Choosing N-representability conditions beyond P, Q and G: 6 electrons in 6 orbitals of CCl⁺ at 1.27 Å

CCl⁺, with its nuclei 1.27 Å apart along z. We keep 6 electrons in 6 localized RHF/cc-pVDZ orbitals, and freeze the other 16. Filled in the mean field: 1 = sp(C), 2 = σ(C–Cl), 3 = πy(C–Cl). Empty: 4 = σ*(C–Cl), 5 = πx*(C–Cl), 6 = πy*(C–Cl).

H = Σ h_pq E_pq + ½ Σ (pq|rs)(E_pq E_rs − δ_qr E_ps), where E_pq = a_p†a_q + b_p†b_q, and a and b annihilate up and down electrons. Our bounds are for this finite model, defined by these rounded integrals, with h_pq = h_qp, (pq|rs) = (qp|rs) = (rs|pq) and all others zero. All energies are in millihartree.
h11 = −3081, h22 = −4462, h33 = −3238, h44 = −2530, h55 = −2966, h66 = −2939, h12 = −2, h14 = −77, h24 = −176, h36 = −219
(11|11) = 664, (11|22) = 454, (11|33) = 356, (11|44) = 452, (11|55) = 523, (11|66) = 523, (22|22) = 834, (22|33) = 563, (22|44) = 636, (22|55) = 526, (22|66) = 526, (33|33) = 525, (33|44) = 487, (33|55) = 412, (33|66) = 441, (44|44) = 559, (44|55) = 489, (44|66) = 489, (55|55) = 536, (55|66) = 489, (66|66) = 536
(12|12) = 13, (13|13) = 13, (14|14) = 33, (15|15) = 78, (16|16) = 78, (23|23) = 79, (24|24) = 108, (25|25) = 26, (26|26) = 26, (34|34) = 31, (35|35) = 10, (36|36) = 94, (45|45) = 36, (46|46) = 36, (56|56) = 24
(11|12) = 15, (11|14) = −56, (11|24) = 90, (11|36) = 116, (22|12) = −43, (22|14) = 42, (22|24) = 33, (22|36) = 35, (33|12) = −22, (33|14) = 38, (33|24) = −29, (33|36) = −36, (44|12) = −22, (44|14) = 19, (44|24) = 34, (44|36) = 25, (55|12) = 7, (55|14) = 3, (55|24) = 68, (55|36) = 64, (66|12) = 7, (66|14) = 3, (66|24) = 68, (66|36) = 76
(12|14) = −2, (12|24) = 17, (12|36) = 17, (13|16) = 30, (13|23) = 6, (13|26) = 13, (13|34) = 9, (13|46) = 8, (14|24) = −18, (14|36) = −16, (15|25) = 26, (15|45) = 26, (16|23) = 33, (16|26) = 26, (16|34) = 7, (16|46) = 26, (23|26) = 18, (23|34) = −19, (23|46) = 43, (24|36) = 76, (25|45) = 20, (26|34) = 19, (26|46) = 20, (35|56) = 6

How cheaply can we bound the energy E of the lowest singlet to within 0.2? The variational 2-RDM (two-electron reduced density matrix) lower bound, or bootstrap, is a semidefinite program. Its unknowns are the one- and two-body moments (expectation values), and it minimizes ⟨H⟩ under conditions that the true state meets. The moments that it finds, the minimizer, need not be those of any state. They can be taken real, and averaged over spin rotations and the changes of orbitals' signs that leave H unchanged. We start with the sum rules ⟨N⟩ = 6, ⟨E_pq N⟩ = 6⟨E_pq⟩ and ⟨S²⟩ = 0, and with ⟨O†O⟩ ≥ 0 for every O that removes two electrons (the P condition), adds two (Q) or moves one (G). At each step we try further conditions, going on to larger ones, up to a limit, if none gains much. We shortlist them by their results, and from that list keep the cheapest that meets the target, or else the cheapest that gains at least two thirds as much as the best.

For orbital 1, say, α1 = a1†a1, β1 = b1†b1, α1′ = 1 − α1, n1 = E11, m1 = 2 − n1, S1 is its spin, and s1 and d1 project on single and double occupation. A configuration lists the number of electrons in each orbital. The upper bound comes from a trial state, here the lowest singlet eigenvector, at −14298.343. Its main configurations, with their weights rounded down, are 222000 95.8%, 022020 1.4%, 022002 1.2%, 220002 0.65%, 211101 0.32%, 221001 0.09%. Numbers are computed in floating point unless they are called proved. Proved bounds are rounded outwards. Unproved energies and gains can be off by 1 in their last digit, as we round them so that they add up. Working uses the printed numbers, an expectation value given without working uses the unrounded moments, and a 0 may be a small number rounded.

Step 1. P, Q and G give −14302.701, which leaves a gap of 4.358. We show a few of the moments, rounded, in units of 10⁻⁴. We mostly pick ones that differ a lot from the trial state's, or that a test below depends on.
moment | meaning | trial state | minimizer
m1n5 | holes in sp(C) times electrons in πx*(C–Cl) | 608 | 804
m3n5 | holes in πy(C–Cl) times electrons in πx*(C–Cl) | 15 | 293
n4n5 | electrons in σ*(C–Cl) times electrons in πx*(C–Cl) | 2 | 90
n5n6 | electrons in πx*(C–Cl) times electrons in πy*(C–Cl) | 14 | 321
E61² | a pair from sp(C) to πy*(C–Cl) | −2154 | −2313
E63² | a pair from πy(C–Cl) to πy*(C–Cl) | −1617 | −1823
E62E43 | electrons from σ(C–Cl) to πy*(C–Cl) and from πy(C–Cl) to σ*(C–Cl) | 219 | 29
Against the trial state, the minimizer changes the terms of H that move no electrons by +6.43. Among the others, it saves most on moving two electrons from σ(C–Cl) and πy(C–Cl) to σ*(C–Cl) and πy*(C–Cl) (−2.37), then a pair from πy(C–Cl) to πy*(C–Cl) (−1.94), then a pair from σ(C–Cl) to σ*(C–Cl) (−1.67).
With K = n4 + n5 + n6 electrons excited, ⟨K(K − 1)⟩/⟨K⟩ would be 1 for double excitations alone. It is 1.03 in the trial state and 1.87 in the minimizer, whose excitations come in larger bunches.

To find the numbered tests, we scan thousands of simple inequalities at the minimizer, and pick a few that it breaks, favouring short ones with a large estimated gain.

Erdahl's T1 condition is ⟨O†O + OO†⟩ ≥ 0 for any sum O of products of three annihilators. The three-body terms cancel.
(1) This tests the amplitude for moving a pair from sp(C) to πy*(C–Cl) with the T1 operators u = a1b1a5, v = a1b2a5 and w = a5a6b6, writing (u,v) for ⟨u†v + vu†⟩.
(u,u) = ⟨α1β1α5 + α1′β1′α5′⟩ = ⟨α5 + α1′β1′ − α1′α5 − β1′α5⟩ = 204 + 303 − 202 − 200 = 105
(v,v) = ⟨α1β2α5 + α1′β2′α5′⟩ = ⟨α5 + α1′β2′ − α1′α5 − β2′α5⟩ = 204 + 18 − 202 − 26 = −6, which is already impossible
(w,w) = ⟨α5α6β6 + α5′α6′β6′⟩ = ⟨1 − α5 − α6 − β6 + α5α6 + α5β6 + α6β6⟩ = 10000 − 204 − 243 − 243 + 80 + 80 + 223 = 9693
(u,v) = ⟨−b2†b1α1′ + b2†b1α5⟩ = −(−20) + (−26) = −6
(u,w) = ⟨a6†b6†b1a1⟩ = −1157
(v,w) = ⟨a6†b6†b2a1⟩ = −52
For O = 8u + 4v + w, (O,O) = 64(105) + 16(−6) + 9693 + 64(−6) + 16(−1157) + 8(−52) = −2995, which is impossible. The trial state gives 152.

(2) X = α1′ + β4 − β5 takes integer values, so X(X − 1) ≥ 0.
⟨½X(X − 1)⟩ = ⟨β5 + α1′β4 − α1′β5 − β4β5⟩ = 204 + 11 − 200 − 26 = −11, which is impossible. The trial state gives 5.2. Mixing in 11/16.2 ≈ 68% of the trial state would repair it, so alone it can close at most that much of the gap.

T2 is like T1, but for products of a creator followed by two annihilators. T2′ extends T2 by letting each of its two squares add its own single annihilators, on any of the same orbitals, to O. Braces limit O to some orbitals. Three sets in braces give the orbitals for each of O's three factors. Doublet or quartet limits O to that spin. We can ask that a few orbitals have a positive reduced density matrix, with only the electron numbers and spins that the other orbitals can complete. Its higher moments are new unknowns, shared with any other condition on those orbitals.
A condition's cost is its number of Lagrange multipliers: one for an equation or inequality, and r(r + 1)/2 for each spin block with r rows, which makes 2034 for P, Q and G. Its least eigenvalue is that of its matrix at the current minimizer, in the moments' units, with a row for each distinct product of operators. Its gain is the rise in the bound when we add it and solve again. A density matrix has a row for each allowed state. Higher moments are chosen to make the least eigenvalue as large as possible, even where kept conditions share them.
To search for good orbitals for a type of condition, we estimate the gains of many choices, solve with up to three of the most promising, and list the best. Other candidates may just take the orbitals of a numbered test. In all we solve with 27 conditions, and list 12. From a long list like this one we also drop some at random, but never the best of all.
condition | cost | least eigenvalue | gain
(1) alone | 1 | – | 0.480
(2) alone | 1 | – | 0.064
(1) with any coefficients | 6 | −36 | 0.514
doublet T2 on {4}†{5}{1,2} | 10 | −20 | 0.313
T1 on {5}{1,6}{1,6} | 11 | −32 | 0.268
density matrix of {4,5} | 15 | −3.2 | 0.051
density matrix of {1,4,5} | 105 | −1.4 | 0.334
density matrix of {1,5,6} | 105 | −4.1 | 0.765
T2′ on {5,6}†{3}{5,6} | 115 | −14 | 0.089
quartet T2 on {3,5,6}†{1,5,6}{3,5,6} | 171 | −67 | 0.638
T1 on {1,4}{3,5,6}{3,5,6} | 192 | −63 | 1.058
T1 on {1,3,5,6} | 220 | −75 | 0.987
We keep the density matrix of {1,5,6}, and the gap falls to 3.593.

Step 2.
moment | meaning | trial state | minimizer
m1m3 | holes in sp(C) times holes in πy(C–Cl) | 24 | 171
m3n5 | holes in πy(C–Cl) times electrons in πx*(C–Cl) | 15 | 159
m3n6 | holes in πy(C–Cl) times electrons in πy*(C–Cl) | 326 | 409
E21n5 | an electron from sp(C) to σ(C–Cl), times electrons in πx*(C–Cl) | −53 | −118
E62E43 | electrons from σ(C–Cl) to πy*(C–Cl) and from πy(C–Cl) to σ*(C–Cl) | 219 | 60
⟨K(K − 1)⟩/⟨K⟩ is 1.56, against 1.03 in the trial state.

(3) This tests the amplitude for moving a pair from sp(C) to πy*(C–Cl) with the T1 operators u = a1b2a5, v = a1b1a5 and w = a5a6b6.
(u,u) = ⟨α1β2α5 + α1′β2′α5′⟩ = ⟨α5 + α1′β2′ − α1′α5 − β2′α5⟩ = 175 + 17 − 169 − 30 = −7, which is already impossible
(v,v) = ⟨α1β1α5 + α1′β1′α5′⟩ = ⟨α5 + α1′β1′ − α1′α5 − β1′α5⟩ = 175 + 291 − 169 − 161 = 136
(w,w) = ⟨α5α6β6 + α5′α6′β6′⟩ = ⟨1 − α5 − α6 − β6 + α5α6 + α5β6 + α6β6⟩ = 10000 − 175 − 248 − 248 + 31 + 31 + 221 = 9612
(u,v) = ⟨−b2†b1α1′ + b2†b1α5⟩ = −(−23) + (−33) = −10
(u,w) = ⟨a6†b6†b2a1⟩ = −71
(v,w) = ⟨a6†b6†b1a1⟩ = −1139
For O = 11u + 8v + w, (O,O) = 121(−7) + 64(136) + 9612 + 176(−10) + 22(−71) + 16(−1139) = −4077, which is impossible. The trial state gives 143.

(4) X = α4 + α6 − α3′ takes integer values, so X(X − 1) ≥ 0.
⟨½X(X − 1)⟩ = ⟨α3′ − α3′α4 − α3′α6 + α4α6⟩ = 118 − 26 − 113 + 12 = −9, which is impossible. The trial state gives 0.6.

We solve with 28 conditions, and list 12.
condition | cost | least eigenvalue | gain
(4) alone | 1 | – | 0.145
(3) with any coefficients | 6 | −22 | 0.323
density matrix of {4,5} | 15 | −0.99 | 0.004
T2 on {1,4}†{5}{1,2} | 46 | −15 | 0.144
T1 on {5}{1,2,6}{1,2,6} | 51 | −26 | 0.540
T2′ on {1,2} | 81 | −1.2 | 0.003
density matrix of {3,4,6} | 105 | −0.73 | 0.224
T1 on {1,4}{3,5,6}{3,5,6} | 192 | −19 | 0.511
T1 on {1,2,5,6} | 220 | −26 | 0.542
quartet T2 on {1,2,6}†{1,3,4,6}{2,3,4,6} | 465 | −25 | 1.222
T1 on {1,4}{1,2,3,6}{2,3,4,6} | 573 | −20 | 1.139
T2′ on {1,2,4} | 606 | −8.0 | 0.347
We keep quartet T2 on {1,2,6}†{1,3,4,6}{2,3,4,6}, and the gap falls to 2.371.

Step 3.
moment | meaning | trial state | minimizer
d5 | πx*(C–Cl) doubly occupied | 154 | 166
m1m3 | holes in sp(C) times holes in πy(C–Cl) | 24 | 161
m3n5 | holes in πy(C–Cl) times electrons in πx*(C–Cl) | 15 | 158
n4n5 | electrons in σ*(C–Cl) times electrons in πx*(C–Cl) | 2 | 115
E62E43 | electrons from σ(C–Cl) to πy*(C–Cl) and from πy(C–Cl) to σ*(C–Cl) | 219 | 87
⟨K(K − 1)⟩/⟨K⟩ is 1.47, against 1.03 in the trial state.

(5) The spin of σ*(C–Cl) can couple to πx*(C–Cl) only while that holds one electron, and S4·S5 is −¾ in a singlet and ¼ in a triplet. So S4·S5 ≤ ¼ s5.
⟨¼ s5 − S4·S5⟩ = ¼(11) − 6 = −3.25, which is impossible. The trial state gives 0.

(6) This tests the amplitude for moving a pair from sp(C) to πx*(C–Cl) with the T2 operators u = a5†a2a4, v = b4†a2b5, w = a5†a1a4 and x = b1†a4b5.
(u,u) = ⟨α2α4α5′ + α2′α4′α5⟩ = ⟨α4 − α2′α4 + α2′α5 − α4α5⟩ = −5, which is already impossible
(v,v) = ⟨α2β4′β5 + α2′β4β5′⟩ = ⟨β5 + α2′β4 − α2′β5 − β4β5⟩ = 144
(w,w) = ⟨α1α4α5′ + α1′α4′α5⟩ = ⟨α4 − α1′α4 + α1′α5 − α4α5⟩ = 153
(x,x) = ⟨β1′α4β5 + β1α4′β5′⟩ = ⟨1 − β1′ − α4 − β5 + β1′α4 + β1′β5 + α4β5⟩ = 9701
(u,v) = ⟨a5†b5†b4a4⟩ = 27
(u,w) = ⟨a2†a1α4 − a2†a1α5⟩ = 20
(u,x) = ⟨−a5†b5†b1a2⟩ = 168
(v,w) = 0
(v,x) = ⟨−a4†b4†b1a2⟩ = −89
(w,x) = ⟨−a5†b5†b1a1⟩ = 1209
For O = 20u − 4v + 4w − x, (O,O) = 400(−5) + 16(144) + 16(153) + 9701 − 160(27) + 160(20) − 40(168) − 32(0) + 8(−89) − 8(1209) = −5771, which is impossible. The trial state gives 7008. So alone it can close at most 5771/12779 ≈ 45% of the gap.

We solve with 17 conditions, and list 9.
condition | cost | least eigenvalue | gain
(5) alone | 1 | – | 0.015
(6) alone | 1 | – | 0.188
(5) for every choice of orbitals | 30 | – | 0.015
T2′ on {4,5} | 81 | −4.1 | 0.008
density matrix of {1,2,4} | 105 | −0.45 | 0.390
T2 on {1,4,5} | 423 | −18 | 0.249
doublet T2 on {1,4,5}†{2,5}{1,2,4} | 561 | −16 | 0.394
T1 on {1,4}{1,2,3,6}{2,3,4,6} | 573 | −12 | 0.571
T2 on {1,4,5}†{4,5}{1,2,5} | 681 | −17 | 0.423
We keep the density matrix of {1,2,4}, and the gap falls to 1.981.

Step 4. The unit is now 10⁻⁵.
moment | meaning | trial state | minimizer
d5 | πx*(C–Cl) doubly occupied | 1540 | 1661
m1m3 | holes in sp(C) times holes in πy(C–Cl) | 239 | 1415
m3n5 | holes in πy(C–Cl) times electrons in πx*(C–Cl) | 151 | 1338
S4·S5 | spin correlation of σ*(C–Cl) and πx*(C–Cl) | 0 | 75
E62E43 | electrons from σ(C–Cl) to πy*(C–Cl) and from πy(C–Cl) to σ*(C–Cl) | 2187 | 1117
Against the trial state, the minimizer changes the terms of H that move no electrons by +3.12. Among the others, it saves most on moving two electrons from σ(C–Cl) and πy(C–Cl) to σ*(C–Cl) and πy*(C–Cl) (−1.24), then a pair from πy(C–Cl) to σ*(C–Cl) (−0.70), then two electrons from sp(C) and σ(C–Cl) to πx*(C–Cl) (−0.62).
⟨K(K − 1)⟩/⟨K⟩ is 1.44, against 1.03 in the trial state.

(7) W = S3·S5 − 2 S4·S5 vanishes unless πx*(C–Cl) has an unpaired electron. If only orbital 3 has one too, W ≥ −¾, and if only 4 has, W ≥ −½. If both have, W is −¼ in the quartet and ¼ ± ½√7 in the doublets. So, rounding down, W ≥ −(9/8) s5.
⟨(9/8) s5 + S3·S5 − 2 S4·S5⟩ = (9/8)(77) + (−73) − 2(75) ≈ −136, which is impossible. The trial state gives 0.

Occupation probabilities are only the diagonal of a density matrix: each pattern of up and down electrons on the orbitals gets a nonnegative probability.
We solve with 28 conditions, and list 12.
condition | cost | least eigenvalue | gain
occupation probabilities of {1,4,5} | 36 | −1.6 | 0.014
density matrix of {3,4,5} | 105 | −8.1 | 0.114
T1 on {3,6}{1,2,4}{1,2,4} | 192 | −101 | 0.330
T2 on {3,5,6} | 423 | −159 | 0.159
doublet T2 on {1,4,5}†{2,5}{1,2,4} | 561 | −130 | 0.254
T1 on {1,4}{1,2,3,6}{2,3,4,6} | 573 | −108 | 0.410
T2′ on {1,4,5} | 606 | −128 | 0.154
T2 on {1,4,5}†{2,5}{1,2,4} | 681 | −130 | 0.254
T1 on {1,2,3,4,6} | 875 | −113 | 0.495
T1 on {3,6}{1,2,3,4,5}{1,2,4,5,6} | 1411 | −119 | 0.522
all of T1 | 2695 | −216 | 1.058
quartet T2 on {1,3,4,5,6}†{1,3,4,5,6}{2,3,4,5,6} | 2850 | −170 | 0.920
We keep all of T1, and the gap falls to 0.923.

Step 5.
moment | meaning | trial state | minimizer
d5 | πx*(C–Cl) doubly occupied | 1540 | 1646
m1m3 | holes in sp(C) times holes in πy(C–Cl) | 239 | 675
m3n5 | holes in πy(C–Cl) times electrons in πx*(C–Cl) | 151 | 585
S3·S5 | spin correlation of πy(C–Cl) and πx*(C–Cl) | 0 | −19
E62E43 | electrons from σ(C–Cl) to πy*(C–Cl) and from πy(C–Cl) to σ*(C–Cl) | 2187 | 1773

(8) The spin of πx*(C–Cl) can't pair fully with sp(C), πy(C–Cl) and πy*(C–Cl) at once. They have spin j ≤ 3/2, and its product with a spin ½ is at least −(j + 1)/2. So S5·(S1 + S3 + S6) ≥ −(5/4) s5.
⟨(5/4) s5 + S1·S5 + S3·S5 + S5·S6⟩ = (5/4)(12) + (−6) + (−19) + (−6) = −16, which is impossible. The trial state gives 0.

(9) X = β4 + α5 − β5 takes integer values, so X(X − 1) ≥ 0.
⟨½X(X − 1)⟩ = ⟨β5 + β4α5 − β4β5 − α5β5⟩ = 1652 + 60 − 80 − 1646 = −14, which is impossible. The trial state gives 0.

We solve with 18 conditions, and list 12.
condition | cost | least eigenvalue | gain
(9) alone | 1 | – | 0.023
(8) alone | 1 | – | 0.025
doublet T2 on {5}†{4}{5} | 3 | −34 | 0.040
density matrix of {4,5} | 15 | −13 | 0.044
occupation probabilities of {2,4,5} | 36 | −0.87 | 0.023
T2′ on {2,4,5} | 606 | −42 | 0.044
density matrix of {1,3,5,6} | 860 | −1.8 | 0.078
density matrix of {2,3,4,6} | 860 | −1.0 | 0.314
quartet T2 on {1,3,4,5,6}†{1,3,4,5,6}{2,3,4,5,6} | 2850 | −27 | 0.168
quartet T2 on {1,2,3,4,6}†{1,3,4,5,6}{2,3,4,5,6} | 2850 | −34 | 0.258
T2 on {1,2,3,4,6}†{2,3,4}{2,3,6} | 2950 | −22 | 0.090
T2 on {2,3,4,5,6}†{2,3,4}{1,2,4,5,6} | 10345 | −39 | 0.175
We keep the density matrix of {2,3,4,6}, and the gap falls to 0.609.

Step 6.
moment | meaning | trial state | minimizer
d5 | πx*(C–Cl) doubly occupied | 1540 | 1628
m1m3 | holes in sp(C) times holes in πy(C–Cl) | 239 | 549
m3n5 | holes in πy(C–Cl) times electrons in πx*(C–Cl) | 151 | 466
E51² | a pair from sp(C) to πx*(C–Cl) | −24037 | −24456
E53E65 | electrons from πy(C–Cl) to πx*(C–Cl) and from πx*(C–Cl) to πy*(C–Cl) | −258 | −350

(10) This tests the amplitude for moving an electron from πy(C–Cl) to πy*(C–Cl) with the T2 operators u = b5†a3a5 and v = b5†a5a6.
(u,u) = ⟨α3α5β5′ + α3′α5′β5⟩ = ⟨α5 − α3′α5 + α3′β5 − α5β5⟩ = 1630 − 120 + 113 − 1628 = −5, which is already impossible
(v,v) = ⟨α5β5′α6 + α5′β5α6′⟩ = ⟨β5 − α5β5 + α5α6 − β5α6⟩ = 1630 − 1628 + 94 − 95 = 1
(u,v) = ⟨−a6†a3α5 + a6†a3β5⟩ = −173 + 172 = −1
For O = 3u + v, (O,O) = 9(−5) + 1 + 6(−1) = −50, which is impossible. The trial state gives 0.

We solve with 9 conditions, and list 7.
condition | cost | least eigenvalue | gain
(10) alone | 1 | – | 0.005
T2 on {5}†{5}{3,6} | 13 | −5.7 | 0.005
density matrix of {1,2,5,6} | 860 | −1.7 | 0.172
quartet T2 on {1,2,3,4,6}†{1,3,4,5,6}{2,3,4,5,6} | 2850 | −18 | 0.082
doublet T2 on {1,2,3,4,6} | 7875 | −25 | 0.129
doublet T2 | 23436 | −91 | 0.558
all of T2 | 27531 | −91 | 0.559
We keep doublet T2, and the gap falls to 0.051.

These six additions cost 27666, and meet the target. Leaving out each addition in turn would lose 0.000, 0.000, 0.002, 0.001, 0.006 and 0.558. So all of T1, the costliest that the target can spare, could now be dropped, which would save 2695 and leave a gap of 0.052. For comparison, P, Q and G would leave 1.047 with all of T1 at a cost of 2695, or 0.055 with all of T2′ at a cost of 30201.

For the conditions that we kept, the Lagrange multipliers write H as a constant plus terms with nonnegative expectation values (a sum-of-squares certificate, too long to print). Rounding them and the trial state, checking in exact arithmetic and rounding the result outwards proves −14298.395 ≤ E ≤ −14298.343.
Evaluating the certificate in the trial state shows where the remaining gap is, rounded so as to add up: 0.004 in all of T1, 0.003 in the density matrix of {2,3,4,6} and 0.044 in doublet T2. The other conditions have under 0.001 each.